Free energy of the three-state Potts antiferromagnet in a field on the rutile net

The infinite rutile net has sites A to F in each cell (x,y,z). The bonds are A–B(1,0,0), A–C(0,−1,0), A–D, A–D(0,0,−1), A–E, A–E(0,0,−1), B–F, B–F(0,0,−1), C–F, C–F(0,0,−1), D–F(1,−1,0), E–F and their translates, where a bare letter means cell 0. Each site has a colour a, b or c. δᵢⱼ is 1 for equal colours, uᵢ is 1 for colour a, and both are otherwise 0. The Boltzmann weight has a factor (1/2)^δᵢⱼ for each bond and 2^uᵢ for each site. Z sums these weights on a box of N sites with free boundaries. Bound p = lim (ln Z)/N, which is −βf per site.

Bounds are rounded outwards (lower ones down, upper ones up), and the gaps between them come from the printed numbers.

Give the states a, b, c independent probabilities (1/9, 4/9, 4/9) on A and F; (2/3, 1/6, 1/6) on B, C, D and E. By Gibbs–Bogoliubov, p is at least any state's entropy plus its mean log weight, here 0.90003 + (4/9) ln(1/2) + (13/27) ln 2, so p ≥ 0.9257.

Order the sites by z, then y, then x, then letter, and write the weight as a product of one factor W per site, which depends on that site and on a few earlier ones, its shield. Summing over the last site turns its W into a number R(shield), and so on backwards, so each site multiplies Z by between min R and max R. Moving a positive factor from some sites in one W to their translates in another leaves p unchanged, and can make R more even. Each site is numbered 0, and its shield 1, 2, … is the first k of its list, but always includes those before the semicolon, with which it interacts.
A: C(0,−1,0), E(0,0,−1), D(0,0,−1); F(1,−1,0), F(1,0,−1), F(0,−1,0), F(0,0,−1)
B: A(−1,0,0), F(0,0,−1); A, D(−1,0,0), E(−1,0,0), D(0,1,−1), E(0,1,−1)
C: F(0,0,−1); B, D(0,1,−1), E(0,1,−1), A, F(1,1,−1), D(−1,0,0)
D: A, F(1,−1,0); F(0,−1,0), C, B, F(1,0,−1), D(−1,0,0)
E: A; D, C, B, F(0,−1,0), D(−1,0,0), E(−1,0,0)
F: E, C, B; D(−1,0,0), E(−1,0,0), C(−1,0,0), D(−1,1,−1)
Shield states are listed up to exchanging b and c.

With nothing moved, only the sites that interact with site 0 matter.
A: W = (1/2)^(−u₀ + δ₀₁ + δ₀₂ + δ₀₃), so R(aaa) = R(abb) = R(bab) = R(bba) = 1/4 + 2 = 9/4, R(bbb) = 2 + 1/8 + 1 = 25/8, R(bbc) = R(bcb) = R(bcc) = 2 + 1/4 + 1/2 = 11/4, and otherwise R = 2.
B: W = (1/2)^(−u₀ + δ₀₁ + δ₀₂), so R(aa) = R(ab) = R(ba) = 1/2 + 2 = 5/2, R(bb) = 2 + 1/4 + 1 = 13/4, R(bc) = 2 + 2×1/2 = 3.
C: W = (1/2)^(−u₀ + δ₀₁), so R(a) = 3, R(b) = 2 + 1/2 + 1 = 7/2.
D: W = (1/2)^(−u₀ + δ₀₁ + δ₀₂), so R(aa) = R(ab) = R(ba) = 1/2 + 2 = 5/2, R(bb) = 2 + 1/4 + 1 = 13/4, R(bc) = 2 + 2×1/2 = 3.
E: W = (1/2)^(−u₀ + δ₀₁), so R(a) = 3, R(b) = 2 + 1/2 + 1 = 7/2.
F: W = (1/2)^(−u₀ + δ₀₁ + δ₀₂ + δ₀₃), so R(aaa) = R(abb) = R(bab) = R(bba) = 1/4 + 2 = 9/4, R(bbb) = 2 + 1/8 + 1 = 25/8, R(bbc) = R(bcb) = R(bcc) = 2 + 1/4 + 1/2 = 11/4, and otherwise R = 2.
Hence 2 × 5/2 × 3 × 5/2 × 3 × 2 ≤ e^(6p) ≤ 25/8 × 13/4 × 7/2 × 13/4 × 7/2 × 25/8, and 0.902 ≤ p ≤ 1.191.

At k = 1, move factors from 1 of B to 0 of A; 2 of B to 0 of F; 1 of C to 0 of F; 1 of D to 0 of A; 2 of D to 0 of F and 1 of E to 0 of A.
A: W = (1/2)^(−u₀ + δ₀₁ + δ₀₂ + δ₀₃) · (6/7)^(2u₀) · (5/6)^u₀, so R(aaa) = 15/98 + 2 = 211/98, R(aab) = R(aba) = R(baa) = 15/49 + 1/2 + 1 = 177/98, R(abb) = R(bab) = R(bba) = 30/49 + 1/4 + 1 = 365/196, R(abc) = R(bac) = R(bca) = 30/49 + 2×1/2 = 79/49, R(bbb) = 60/49 + 1/8 + 1 = 921/392, R(bbc) = R(bcb) = R(bcc) = 60/49 + 1/4 + 1/2 = 387/196.
B: W = (1/2)^(−u₀ + δ₀₁ + δ₀₂) · (7/6)^(u₁ + u₂), so R(aa) = 49/72 + 2×49/36 = 245/72, R(ab) = R(ba) = 2×7/6 + 7/12 = 35/12, R(bb) = 2 + 1/4 + 1 = 13/4, R(bc) = 2 + 2×1/2 = 3.
C: W = (1/2)^(−u₀ + δ₀₁) · (6/5)^u₁, so R(a) = 3×6/5 = 18/5, R(b) = 2 + 1/2 + 1 = 7/2.
D: W = (1/2)^(−u₀ + δ₀₁ + δ₀₂) · (7/6)^(u₁ + u₂), so R(aa) = 49/72 + 2×49/36 = 245/72, R(ab) = R(ba) = 2×7/6 + 7/12 = 35/12, R(bb) = 2 + 1/4 + 1 = 13/4, R(bc) = 2 + 2×1/2 = 3.
E: W = (1/2)^(−u₀ + δ₀₁) · (6/5)^u₁, so R(a) = 3×6/5 = 18/5, R(b) = 2 + 1/2 + 1 = 7/2.
F: W = (1/2)^(−u₀ + δ₀₁ + δ₀₂ + δ₀₃) · (6/7)^(2u₀) · (5/6)^u₀, so R(aaa) = 15/98 + 2 = 211/98, R(aab) = R(aba) = R(baa) = 15/49 + 1/2 + 1 = 177/98, R(abb) = R(bab) = R(bba) = 30/49 + 1/4 + 1 = 365/196, R(abc) = R(bac) = R(bca) = 30/49 + 2×1/2 = 79/49, R(bbb) = 60/49 + 1/8 + 1 = 921/392, R(bbc) = R(bcb) = R(bcc) = 60/49 + 1/4 + 1/2 = 387/196.
Hence 79/49 × 35/12 × 7/2 × 35/12 × 7/2 × 79/49 ≤ e^(6p) ≤ 921/392 × 245/72 × 18/5 × 245/72 × 18/5 × 921/392, and 0.933 ≤ p ≤ 1.120.

Next, arbitrary moved factors are optimized for each side separately, the lower one by a local search. The upper bound is then the Markov entropy decomposition, which replaces the entropy per site by that of a site given its shield. Gaps are relative to Δ = p − 0.8676, the gain over uniformly random states, which is 0.134 at the midpoint of the best bounds.
k | shield states | p ≥ | p ≤ | gap/Δ | time
1 | 42 | 0.966 | 1.089 | 92% | 0.2 s
2 | 48 | 0.971 | 1.052 | 60% | 0.2 s
3 | 84 | 0.976 | 1.052 | 57% | 0.3 s
4 | 246 | 0.987 | 1.023 | 27% | 0.4 s
5 | 732 | 0.994 | 1.011 | 13% | 0.7 s
6 | 2,190 | 0.995 | 1.009 | 10% | 3 s
7 | 6,564 | 0.9969 | 1.0064 | 7.1% | 15 s

The Bethe approximation, 0.9997, is not excluded by the bounds. At k = 4, the upper bound is 1.191 with nothing moved, 1.089 with one-site factors, 1.025 with pairs and 1.023 with triples, as with all factors.

The local distribution that attains the k = 7 upper bound has, uncertified, ⟨δᵢⱼ⟩ = 0.180 and ⟨uᵢ⟩ = 0.435, against 0.222 and 0.481 in the product state. With the weight 2^(uᵢ) changed to w^(uᵢ), the bounds on p are these.
w | product state ≥ | k = 4 ≥ | k = 4 ≤
5/4 | 0.718 | 0.796 | 0.836
3/2 | 0.794 | 0.866 | 0.904
5/3 | 0.840 | 0.909 | 0.946
2 | 0.925 | 0.987 | 1.023
5/2 | 1.036 | 1.090 | 1.123
3 | 1.132 | 1.181 | 1.210
5 | 1.421 | 1.457 | 1.478